Proving the ground-state spin of a seven-site cluster with 15 bonds as a site energy varies

The seven sites have one orbital each, and the 15 bonds are 1–2–…–7, 1–5, 1–6, 1–7, 2–5, 2–7, 3–6, 3–7, 4–6 and 4–7. The Hamiltonian is H = −t Σ hᵢⱼ + U Σ nᵢ↑nᵢ↓, where hᵢⱼ = Σσ (c†ᵢσ cⱼσ + h.c.) hops along a bond. Here t = 1 and U = 8, so energies are in units of t.

Let H(λ) be this Hamiltonian with the energy of sites 6 and 7 raised by λ. E(S) is the finite model's lowest energy with eight electrons and total spin S. Which spin is lowest at each point of 0 ≤ λ ≤ 2?

Lower bounds are rounded down, intervals where the spin is proved are rounded inwards, and those that contain a crossing outwards. Percentages come from the printed intervals.

Values on a grid prove nothing in between, but each E is a minimum of functions linear in λ, and so is concave. It therefore lies above the chord through any two lower bounds, between their points, and below the straight line ⟨H(λ)⟩ of any one trial state, whose slope is that state's occupation of the shifted sites. The lower bounds below come from verified Cholesky factorizations (the numbers of multiplets are 490 for S = 0 and 588 for S = 1; 1.2 s in all), and the lines from the lowest state at each point, rounded upwards.

λ | E(0) ≥ | line above E(0) | E(1) ≥ | line above E(1) | other spins ≥
0 | 2.8791 | 2.8792 + 2.2628λ | 2.8423 | 2.8424 + 2.2866λ | 3.2144
0.6 | 4.2062 | 2.9073 + 2.1652λ | 4.1899 | 2.8654 + 2.2078λ | 4.6115
0.95 | 4.9556 | 2.9433 + 2.1184λ | 4.9555 | 2.8961 + 2.168λ | 5.4066
1 | 5.0614 | 2.9493 + 2.1122λ | 5.0638 | 2.9013 + 2.1626λ | 5.5191
2 | 7.1183 | 3.1062 + 2.0062λ | 7.1773 | 3.0418 + 2.0678λ | 7.7075

The lines above E(0) from λ = 1 and 2 meet at λ ≈ 1.4802, at a height of 6.0758. The nearest rival chord, under E(1), is at 6.0787 there and clears both ends too, so S = 0 on that whole interval. The points were chosen one at a time, each near the middle of a long stretch that was still open. Using every interval's chords and the lines from its two ends, they decide this much:

point added | proved | share of the range left open
0 and 2 | S = 1 on (0, 0.21); S = 0 on (1.64, 2) | 72%
1 | S = 1 on (0, 0.35); S = 0 on (0.98, 2) | 32%
0.6 | S = 1 on (0, 0.89); S = 0 on (0.97, 2) | 4.0%
0.95 | S = 1 on (0, 0.946); S = 0 on (0.956, 2) | 0.50%

The triplet and the singlet cross somewhere in 0.946 ≤ λ ≤ 0.956. At λ = 0.95 their lines' slopes are 2.168 and 2.1184, so raising λ favours the singlet.